Three proposed lower bounds for masses 1, 1 and 4 and charges −1, −1/2 and 3/2

In the 3D continuum (ħ = 1), three particles with masses 1, 1 and 4 and charges −1, −1/2 and 3/2 have
H = p₁²/2 + p₂²/2 + p₃²/8 + 1/(2r₁₂) − 3/(2r₁₃) − 3/(4r₂₃).
E is the bottom of the spectrum at zero total momentum, with no exchange symmetry imposed.
Test these claims.
(a) With reduced masses the bare state is exp(−1.2r₁₃ − 0.6r₂₃), where ⟨r₁₂⟩ = 925/324. Bazley's projection gives E ≥ −9/8 + min((1/2)/(925/324), 0.16875).
(b) Particle 1 has at least −0.9, and screens particle 2's attraction from 3/4 to 1/4, so E ≥ −0.9 − 0.8·(1/4)²/2.
(c) With reduced masses 0.8 and 0.8, the cross term p₁·p₂ vanishes for s orbitals and the repulsion is positive, so E ≥ −0.9 − 0.225.

Final and intermediate bounds are rounded outwards (lower ones down, upper ones up) unless marked otherwise, with their coefficients rounded in the safe direction and the masses around a fixed centre up. The gap comes from the printed bounds.

1. A trial state. Any state's mean energy bounds E from above. Put r₁₂ = x + y, r₁₃ = x + z, r₂₃ = y + z, with volume r₁₂r₁₃r₂₃ dx dy dz. For the weight exp(−αx − βy − γz), let Π = αβγ. In units of 1/Π³, the overlap (the integral of 1) is 2(α + β + γ)(αβ + αγ + βγ) − 4Π, and the integral of 1/r₁₂ is 2α²β² + (α + β + γ)Π. By parts, ψ = e^(−F) has ⟨p²⟩ = ⟨∇²F⟩/2. Take ψ = exp(−2r₁₃ − r₂₃/2).
ψ² has (α, β, γ) = (4, 1, 5), Π = 20 and overlap 2·10·29 − 4·20 = 500. 1/r₁₂ gives 2·4² + 200 = 232, 1/r₁₃ gives 2·20² + 200 = 1000 and 1/r₂₃ gives 2·5² + 200 = 250.
Then p₁² gives 2·1000 = 2000, p₂² gives (1/2)·250 = 125 and p₃² gives 2·1000 + (1/2)·250 = 2125. The kinetic energy is (1/2)·2000 + (1/2)·125 + (1/8)·2125 = 10625/8 and the net attraction is −(1/2)·232 + (3/2)·1000 + (3/4)·250 = 3143/2.
Multiplying the exponents by λ gives ⟨H⟩ ≤ 2.6563λ² − 3.143λ. At λ ≈ 0.5916, E ≤ −3.143²/(4·2.6563) ≤ −0.9297.

2. A bound that holds. Since p₃² = (p₁ + p₂)² = 0.46p₁² − 23p₂²/27 + (50/27)(0.54p₁ + p₂)², the kinetic energy is at least that of masses 0.897 and 1.28 around a fixed centre. Without 1/(2r₁₂) the ground state is exp(−1.3455r₁₃ − 0.96r₂₃), at −1.009125 − 0.36 = −1.369125, and the next level is 0.27 higher. The bare ground state has ⟨r₁₂⟩ = 3/2.691 + 3/1.92 − (3·1.3455² + 7·1.3455·0.96 + 3·0.96²)/(2·2.3055³) ≤ 1.975, so by Cauchy–Schwarz 1/(2r₁₂) is at least (1/2)/1.975 times its projector. That lifts this one state and leaves the next level where it is.
E ≥ −1.369125 + min((1/2)/1.975, 0.27) ≥ −1.1160.

3. The claims.
(a) comes to about −0.9562, which the bounds here don't decide. The argument fails. That state isn't an eigenfunction without repulsion. The term (1/4)p₁·p₂ takes both signs, and a correlated state can make it negative.
(b) comes to −0.925, and is false: the trial state lies at least 0.0047 below it. By Newton's theorem 1/(2r₂₃) is the most that a spherical cloud can repel, so this is an upper bound.
(c) comes to −1.125. That's true, as E ≥ −1.1160, but the argument fails. The term (1/4)p₁·p₂ takes both signs, and a correlated state can make it negative.

Result: −1.1160 ≤ E ≤ −0.9297. The gap is 20.0% of the trial state's total binding, 0.9297.